Frustrating spins 1/2 on a 12-site fragment of the face-centred cubic lattice

All 12 sites have spin s = 1/2. H = Σ J Sᵢ·Sⱼ over 20 bonds:
J = 1 on 1–3, 1–6, 2–3, 2–6, 3–4, 3–5, 4–7, 5–7, 6–8, 6–9, 7–11, 7–12, 8–10, 9–10, 10–11, 10–12
J = x on 3–6, 3–7, 6–10, 7–10
As x rises from 0, bound the first point x* at which the ground state's total spin changes.

Bounds are rounded outwards (lower ones down, upper ones up), and the intercepts and slopes of the states' lines are rounded up. Percentages come from the printed bounds.

Write H = A + xB. For x ≤ 0, Lieb–Mattis applies to the sublattices {1,2,4,5,8,9,11,12} and {3,6,7,10}, of spins 8×1/2 = 4 and 4×1/2 = 2, so S = 2. Let E be the lowest energy with S = 2, and F that of the other 6 sectors. Certified diagonalization (<0.1 s) gives, at x = 0:
S | multiplets | energy ≥ | slope ⟨B⟩ ≤
0 | 132 | −4.837 | 0.249
1 | 297 | −5.194 | 0.600
2 | 275 | −5.825 | 0.751
3 | 154 | −4.045 | 0.822
4 | 54 | −1.762 | 0.849
5 | 11 | 0.999 | 1.001
The one sector left out has energy ≥ 3.999.

Split B into solvable pieces, with S(…) summing spins:
  S(3,10)·S(6,7) ≥ −1×(1 + 1) = −2
So B ≥ −2. By Weyl, F ≥ −5.194 − 2x while E's state at x = 0 gives E ≤ −5.824 + 0.751x, so x* ≥ 0.63/2.751 ≥ 0.229.

E and F are concave, so they lie above their chords and below their states' lines ⟨A⟩ + x⟨B⟩. The spin holds while one of E's lines is under F's chords, and has changed once one of F's lines is under E's chords. A coarse scan first finds the spin changed at x = 3, so start there.
x = 3: E ≥ −6.383 with line −0.818 − 1.854x, and F ≥ −6.509 (S = 0) with line −1.074 − 1.811x.
  −5.824 + 0.751x minus F's chord is −0.63 at 0 and 2.938 at 3, so x* ≥ 3×0.63/3.568 ≥ 0.52.
  −1.074 − 1.811x minus E's chord is 4.751 at 0 and −0.124 at 3, so x* ≤ 3×4.751/4.875 ≤ 2.93.
x = 2: E ≥ −5.02 with line −4.035 − 0.491x, and F ≥ −4.924 (S = 0) with line −4.289 − 0.316x.
  −5.824 + 0.751x minus F's chord is −0.63 at 0 and 0.602 at 2, so x* ≥ 2×0.63/1.232 ≥ 1.02.
  −1.074 − 1.811x minus E's chord is 0.324 at 2 and −0.124 at 3, so x* ≤ 2 + 1×0.324/0.448 ≤ 2.73.
x = 1.5: E ≥ −4.983 with line −5.319 + 0.225x, and F ≥ −4.798 (S = 0) with line −4.52 − 0.184x.
  [0, 1.5] is safe: at worst, where two of E's lines meet at 0.505/0.526, −5.102 < −4.941.
  [1.5, 2] is safe: at worst, where two of E's lines meet at 1.284/0.716, −4.915 < −4.872.
  −4.035 − 0.491x minus F's chord is −0.093 at 2 and 1.001 at 3, so x* ≥ 2 + 1×0.093/1.094 ≥ 2.08.
x = 2.5: E ≥ −5.538 with line −1.838 − 1.479x, and F ≥ −5.625 (S = 0) with line −1.33 − 1.717x.
  −4.035 − 0.491x minus F's chord is −0.093 at 2 and 0.3625 at 2.5, so x* ≥ 2 + 0.5×0.093/0.4555 ≥ 2.10.
  −1.33 − 1.717x minus E's chord is 0.256 at 2 and −0.0845 at 2.5, so x* ≤ 2 + 0.5×0.256/0.3405 ≤ 2.38.
x = 2.2: E ≥ −5.1638 with line −3.0617 − 0.9554x, and F ≥ −5.1224 (S = 0) with line −1.5558 − 1.6211x.
  [2, 2.2] is safe: at worst, at 2.2, −5.163 < −5.123.
  −3.0617 − 0.9554x minus F's chord is −0.04118 at 2.2 and 0.1748 at 2.5, so x* ≥ 2.2 + 0.3×0.04118/0.21598 ≥ 2.257.
  −1.5558 − 1.6211x minus E's chord is 0.04158 at 2.2 and −0.07055 at 2.5, so x* ≤ 2.2 + 0.3×0.04158/0.11213 ≤ 2.312.
x = 2.35: E ≥ −5.331 with line −2.3668 − 1.2613x, and F ≥ −5.3698 (S = 0) with line −1.4339 − 1.6748x.
  −3.0617 − 0.9554x minus F's chord is −0.04118 at 2.2 and 0.06291 at 2.35, so x* ≥ 2.2 + 0.15×0.04118/0.10409 ≥ 2.259.
  −1.4339 − 1.6748x minus E's chord is 0.04534 at 2.2 and −0.03868 at 2.35, so x* ≤ 2.2 + 0.15×0.04534/0.08402 ≤ 2.281.
x = 2.27: E ≥ −5.2361 with line −2.7209 − 1.1079x, and F ≥ −5.2369 (S = 0) with line −1.4963 − 1.6478x.
  −2.7209 − 1.1079x minus F's chord is −0.03588 at 2.2 and 0.001067 at 2.27, so x* ≥ 2.2 + 0.07×0.03588/0.036947 ≥ 2.2679.
  −1.4963 − 1.6478x minus E's chord is 0.04234 at 2.2 and −0.000706 at 2.27, so x* ≤ 2.2 + 0.07×0.04234/0.043046 ≤ 2.2689.

So 2.2679 ≤ x* ≤ 2.2689. The width is 0.044% of the lower end, and Weyl's bound reached 10% of that end. To first order in x, S = 0 would cross at (−4.837 + 5.825)/(0.751 − 0.249) ≈ 1.97. Classical spins start to cant near 1.00. Further diagonalization finds a ground state with S = 0 at x = 2.28, 3, 5 and 10.